A donor in a flat parabolic wire and a perpendicular magnetic field

The confinement has ω_x = 1, and B = 2 lies along z. In effective atomic units and without spin, H = ½(p + A)² + ½x² − 1/r, with A = (0, 2x). Enclose E, the second level with even parity under (x, y) → (−x, −y), in the 2D continuum.

Bounds, including intermediate ones, are rounded outwards (lower ones down, upper ones up). Gaps and percentages come from the printed numbers.

Expanded, H = H₀ − 1/r with H₀ = ½p² + 2.5x² + 2x p_y. Its normal modes have Ω⁴ − 5Ω² = 0, or Ω = 0 and 2.236. So its spectrum in the sector starts at E₀ ≈ 1.118.

Giving 0.095p² to the attraction puts its level n = 3/2 at −(2/9)/0.19. Then H₀ − 0.095p² has Ω⁴ − 4.05Ω² = 0, or Ω = 0 and 2.0125, so it's at least 1.0062. Together, E ≥ −0.1634.

To prove E ≥ ε, show that H − ε has at most one negative eigenvalue. For a share t of the kinetic energy, write H − ε = [t(p² + λ²)/2 − 1/r] + W. The bracket is diagonal in the Sturmians, which are Coulomb functions with the common exponent λ and ⟨1/r⟩ = 1. Its entries are tλn − 1, with n = radial nodes + |m| + ½, so only the first few are negative. If W ≥ 0, then W ≥ WP(PWP)⁻¹PW for any projector P (Aronszajn), and with P on a few Sturmians that leaves a finite matrix. For one function φ, with w = ⟨s, Wφ⟩ on each Sturmian s, the determinant changes sign, so that one negative eigenvalue is lifted, if ⟨φ, Wφ⟩ + Σw²/(tλn − 1) < 0. Sturmians left out of a table have w = 0.

Take t = 0.2, λ = 2.5 and ε = 0.37. Then H₀ − 0.1p² has Ω⁴ − 4Ω² = 0, or Ω = 0 and 2, so it's at least 1.0000. That is at least ε + tλ²/2 = 0.995, so W ≥ 0. For the single Sturmian φ with n, m = 3/2, 0,
  Wφ = [3/r − 3.495 + 2.5x² + 2x p_y]φ.
The table has each operator's element between s and φ at λ = 1. By scaling, w is their sum with the weights −3.495/2.5 = −1.398, 2.5/2.5³ = 0.16 and 2/2.5 = 0.8, plus 3 for s = φ.
s (n, m) | overlap | x² | x p_y | w | tλn − 1 | w²/(tλn − 1)
1/2, 0 | −1/2 | −9/8 | 0 | 0.5190 | −0.75 | −0.3591
3/2, 0 | 3/2 | 39/8 | 0 | 1.683 | −0.25 | −11.33
5/2, 0 | −1 | −63/8 | 0 | 0.1380 | 0.25 | 0.07618
5/2, 2 | 0 | −25√6/16 | −√6/4 | −1.102 | 0.25 | 4.858
5/2, −2 | 0 | −25√6/16 | √6/4 | −0.1225 | 0.25 | 0.06003
7/2, 0 | 0 | 45/8 | 0 | 0.9000 | 0.75 | 1.080
7/2, 2 | 0 | 11√30/16 | √30/8 | 1.150 | 0.75 | 1.763
7/2, −2 | 0 | 11√30/16 | −√30/8 | 0.05477 | 0.75 | 0.0040
9/2, 0 | 0 | −3/2 | 0 | −0.2400 | 1.25 | 0.04608
9/2, 2 | 0 | −3√10/8 | 0 | −0.1897 | 1.25 | 0.02879
9/2, −2 | 0 | −3√10/8 | 0 | −0.1897 | 1.25 | 0.02879
The last column and ⟨φ, Wφ⟩ = 1.683 add up to −2.1 < 0. That lifts one of the two negative eigenvalues, so E ≥ 0.37.

Now P takes all Sturmians with n ≤ N. The upper bound is Rayleigh–Ritz's in the same shells, with its own λ, and both are checked in interval arithmetic.
N | functions | λ | t | lower | upper | gap/binding | seconds, given λ
3/2 | 2 | 2.1 | 0.2 | 0.55 | 3.8 | 7.0 | 0.01
5/2 | 5 | 2.1 | 0.192 | 0.581 | 1.34 | 1.6 | 0.01
9/2 | 13 | 2.1 | 0.176 | 0.626 | 0.87 | 0.53 | 0.02
13/2 | 25 | 2.1 | 0.173 | 0.635 | 0.726 | 0.20 | 0.02
19/2 | 50 | 2.1 | 0.17 | 0.643 | 0.676 | 0.071 | 0.02
27/2 | 98 | 2.1 | 0.1675 | 0.6506 | 0.6586 | 0.017 | 0.07
39/2 | 200 | 2.1 | 0.166 | 0.6548 | 0.65646 | 0.0036 | 0.2
55/2 | 392 | 5 | 0.035 | 0.656346 | 0.6563752 | 6.3e-5 | 0.2
73/2 | 685 | 6 | 0.024 | 0.65637397 | 0.65637418 | 4.5e-7 | 0.8
With E₀ ≈ 1.118033989, the binding energy obeys 0.46165980 ≤ E₀ − E ≤ 0.46166002, and relative gaps use its lower end. The earlier lower bounds fall short of the best upper one by 178% (shared kinetic energy) and 62% (one-function projection). For a host like InAs (mass 0.023, permittivity 15) the energy unit is 2.78 meV, so this level lies about 1.28 meV below E₀ at 1.11 T.

Keeping only the lowest angular momenta, at N = 39/2 and the same λ, with t searched afresh:
max abs(m) | its weight in ψ at N = 73/2 (uncertified) | lower | upper
0 | 0.3400 | 0.57 | 3.0
2 | 0.5895 | 0.623 | 0.93
4 | 0.0489 | 0.642 | 0.757
6 | 0.0154 | 0.6504 | 0.697
8 | 0.0044 | 0.6533 | 0.672

The best Ritz function's moments (uncertified) are ⟨1/r⟩ ≈ 0.651, ⟨x²⟩ ≈ 0.428, ⟨y²⟩ ≈ 3.27 and ⟨L_z⟩ ≈ −0.301.

Other levels, bounded the same way:
sector | level | lower | upper | level − E ≥ | ≤
odd m | 1 | 0.32098 | 0.32099 | −0.33540 | −0.33538
even m | 1 | −1.76661 | −1.76660 | −2.42299 | −2.42297

Varying B:
B | E₀ | binding at least | at most
0.7 | 0.6103 | 0.26572 | 0.26580
1.4 | 0.8602 | 0.36128 | 0.36186
2 | 1.118 | 0.46165 | 0.46167
2.8 | 1.487 | 0.59484 | 0.59487